Spectral gap of a quantum graph with nine vertices and 17 wires

The wires are AB, AC, BC, BD, BE, BH, CH, EG, EI, FG, HI of length 1; AI, DF, DG, EF, EH, FI of length 2. The Hamiltonian is −d²/dx², with ψ continuous and outgoing slopes that add up to zero at each vertex, so λ₁ = 0. Bound the gap λ₂. Does deleting a wire raise it or lower it?

Bounds are rounded outwards (lower ones down, upper ones up). Percentages and ratios come from the printed bounds.

No single cut disconnects the graph, so rearrangement compares it with a ring of the same length 23: λ₂ ≥ 4π²/529 ≥ 0.0746.

From above, take ψ linear on each wire, with A = −10, B = −5, C = −10, D = 7, E = 1, F = 10, G = 9, H = −7, I = −3.

wire | ℓ | ∫ψ′² | ∫ψ | ∫ψ²
AB | 1 | 25 | −15/2 | 175/3
AC | 1 | 0 | −10 | 100
AI | 2 | 49/2 | −13 | 278/3
BC | 1 | 25 | −15/2 | 175/3
BD | 1 | 144 | 1 | 13
BE | 1 | 36 | −2 | 7
BH | 1 | 4 | −6 | 109/3
CH | 1 | 9 | −17/2 | 73
DF | 2 | 9/2 | 17 | 146
DG | 2 | 2 | 16 | 386/3
EF | 2 | 81/2 | 11 | 74
EG | 1 | 64 | 5 | 91/3
EH | 2 | 32 | −6 | 86/3
EI | 1 | 16 | −1 | 7/3
FG | 1 | 1 | 19/2 | 271/3
FI | 2 | 169/2 | 7 | 158/3
HI | 1 | 16 | −5 | 79/3
all | 23 | 528 | 0 | 1018

Its mean is zero, so λ₂ ≤ 528/1018 = 264/509 ≤ 0.5187.

On all such functions, ∫ψ′² − 0.51∫ψ² has the diagonal (1.82, 4.15, 2.49, 1.15, 2.81, 1.31, 1.82, 2.65, 1.98) and the off-diagonals −1.085 for ℓ = 1 and −0.67 for ℓ = 2. Of its pivots 1.82, 3.50, 0.987, 0.522, 1.43, −1.07, 12.6, 0.573, 0.599, one is negative, so these functions' gap exceeds 0.51. The rest of a general ψ vanishes at the vertices, adds its energy without a cross term, and costs at least π²/4. By Cauchy–Schwarz, 1/λ₂ ≤ 1/0.51 + 4/π², so λ₂ ≥ 0.4226. Dividing the wires into equal elements, the same two arguments give:

length | nodes | lower | upper | width/upper | time
1 | 15 | 0.463 | 0.487 | 4.9% | 1 ms
1/2 | 38 | 0.4665 | 0.4722 | 1.2% | 2 ms
1/4 | 84 | 0.4673 | 0.4687 | 0.30% | 5 ms
1/8 | 176 | 0.46749 | 0.46784 | 0.075% | 20 ms

On a wire of length ℓ, a solution of energy k² is fixed by its end values, which allows an exact count. The number of levels below k² is Σ⌊kℓ/π⌋ plus the number of negative Gaussian pivots of the vertex matrix with diagonal Σ cot kℓ and off-diagonals −1/sin kℓ.

Here every kℓ is below π, so only the pivots count.

k | pivots, A to I | count
0.68377 | 2.66, 5.19, 1.51, 0.765, 2.22, −1.67, 17.0, 0.802, 0.0016 | 1
0.68378 | 2.66, 5.19, 1.51, 0.765, 2.22, −1.67, 17.0, 0.801, −0.00023 | 2

The count alone gives 0.467541 ≤ λ₂ ≤ 0.467556, and its lower bound is 6.3 times the first one.

Deleting a wire removes both a connection and some length. The same count is repeated for each wire.

deleted | trial ψ at its vertices | new λ₂ ≥ | new λ₂ ≤ | change of midpoint
FI | 10, −3 | 0.38880 | 0.38882 | −17%
BD | −5, 7 | 0.26317 | 0.26318 | −44%
EF | 1, 10 | 0.45226 | 0.45227 | −3.3%
EG | 1, 9 | 0.36448 | 0.36449 | −22%
EH | 1, −7 | 0.44740 | 0.44741 | −4.3%
AI | −10, −3 | 0.48396 | 0.48397 | +3.5%
BE | −5, 1 | 0.41031 | 0.41032 | −12%
AB | −10, −5 | 0.44625 | 0.44626 | −4.6%
BC | −5, −10 | 0.45858 | 0.45859 | −1.9%
EI | 1, −3 | 0.43221 | 0.43222 | −7.6%
HI | −7, −3 | 0.44637 | 0.44638 | −4.5%
CH | −10, −7 | 0.48523 | 0.48524 | +3.8%
DF | 7, 10 | 0.51434 | 0.51435 | +10%
BH | −5, −7 | 0.47393 | 0.47394 | +1.4%
DG | 7, 9 | 0.51301 | 0.51302 | +9.7%
FG | 10, 9 | 0.49943 | 0.49944 | +6.8%
AC | −10, −10 | 0.50548 | 0.50549 | +8.1%

Among these, the largest rise is 10%, for DF, and the largest fall is 44%, for BD.